A one-dimensional cluster ABC with contact forces

The real line holds one particle A of mass 2, one particle B of mass 4 and one particle C of mass 3. H = Σpᵢ²/2mᵢ + Σgᵢⱼδ(xᵢ − xⱼ) over three pairs (ħ = 1), where g(AB) = −1, g(AC) = 0 and g(BC) = −2. Is ABC stable, and where is the bottom E of its spectrum?

Decimal bounds, including those on the margin of stability, are rounded outwards (lower ones down, upper ones up). Percentages come from the printed bounds.

A pair of reduced mass μ has the cusp exp(−κ|x|), with κ = −μg: κ(AB) = 1 × 4/3 = 4/3, κ(AC) = 0 × 6/5 = 0 and κ(BC) = 2 × 12/7 = 24/7. So AB is bound at −½ × 4/3 × 1 = −2/3 and BC is bound at −½ × 24/7 × 2 = −24/7.

Hall–Post: the internal kinetic energy is the sum of the pairs' relative ones with weights (mᵢ + mⱼ)/9, and each weight divides that pair's energy. That gives E ≥ −(2/3)/(2/3) − (24/7)/(7/9) = −265/49 ≥ −5.4082.

Barta: E is at least the least Hψ/ψ of any positive ψ. The product ψ of the three cusps cancels every δ, and decays in each gap at the rate a = Σκ of the pairs spanning it. With vᵢ = −∂ᵢ ln ψ/mᵢ, the three orderings up to reflection have
ordering | a | v | Hψ/ψ = −Σ½mv² | probability
ABC | 4/3, 24/7 | −2/3, −11/21, 8/7 | −4/9 − 242/441 − 96/49 = −62/21 | 1/2
ACB | 4/3, 100/21 | −2/3, −8/7, 25/21 | −4/9 − 96/49 − 1250/441 = −110/21 | 9/25
BAC | 100/21, 24/7 | −25/21, 2/3, 8/7 | −1250/441 − 4/9 − 96/49 = −110/21 | 7/50
The least value, in ACB and BAC, proves E ≥ −110/21 ≥ −5.2381. The probabilities go as 1/Πa, and averaging gives E ≤ −86/21 ≤ −4.0952.

The v need not be a gradient. Squaring ∂ᵢ + mᵢvᵢ proves E ≥ −max Σ½mv² whenever the separation speeds of two neighbours, before and after their exchange, add up to at least −2g: 2 for AB, 0 for AC and 4 for BC. The optimum rounds to this, with v reversed and negated in mirror images.
ordering | v | Σ½mv²
ABC | −0.87, −0.58, 1.35 | 4.16345
ACB | −0.64, −1, 1.07 | 4.1994
BAC | −1.07, 0.64, 1 | 4.1994
In ABC, for instance, AB has 0.29 + 1.71 = 2 with BAC and BC has 1.93 + 2.07 = 4 with ACB. Hence E ≥ −4.1994.

For an upper bound, let the rate in a gap depend freely on the two groups that it separates: a = 1.5 for A–BC, 4.5 for B–AC and 3.7 for C–AB.
ordering | probability, rounded to sum to 1 | v | Σ½mv² | contacts Σga
ABC | 0.4639 | −0.75, −0.55, 37/30 | 3.449 | −1.5 − 7.4 = −8.9
ACB | 0.3815 | −0.75, −1, 1.125 | 4.594 | −9
BAC | 0.1546 | −1.125, 0.4, 37/30 | 4.973 | −4.5
The unrounded entries give E ≤ −4.1363, and sums of 3, 8 and 24 such functions give −4.1442, −4.1526 and −4.1540 (0.66 s).

Against E ≤ −4.1540, relative gaps are 30% for Hall–Post, 26% for Barta and 0.73% for the unrounded v, whose bound is −4.1842 (9 ms). Uncertified, the optimum's multipliers (and the trial state) give probability 0.424 (0.450) to ABC, 0.403 (0.391) to ACB and 0.173 (0.159) to BAC, while ⟨δ⟩ is 1.48 (1.42) for AB, 1.03 (1.10) for AC and 3.45 (3.45) for BC.

Thresholds are −24/7 for A + BC, −2/3 for C + AB and 0 for B + AC. So ABC is stable, by at least 0.7254 and at most 0.7557, against A + BC.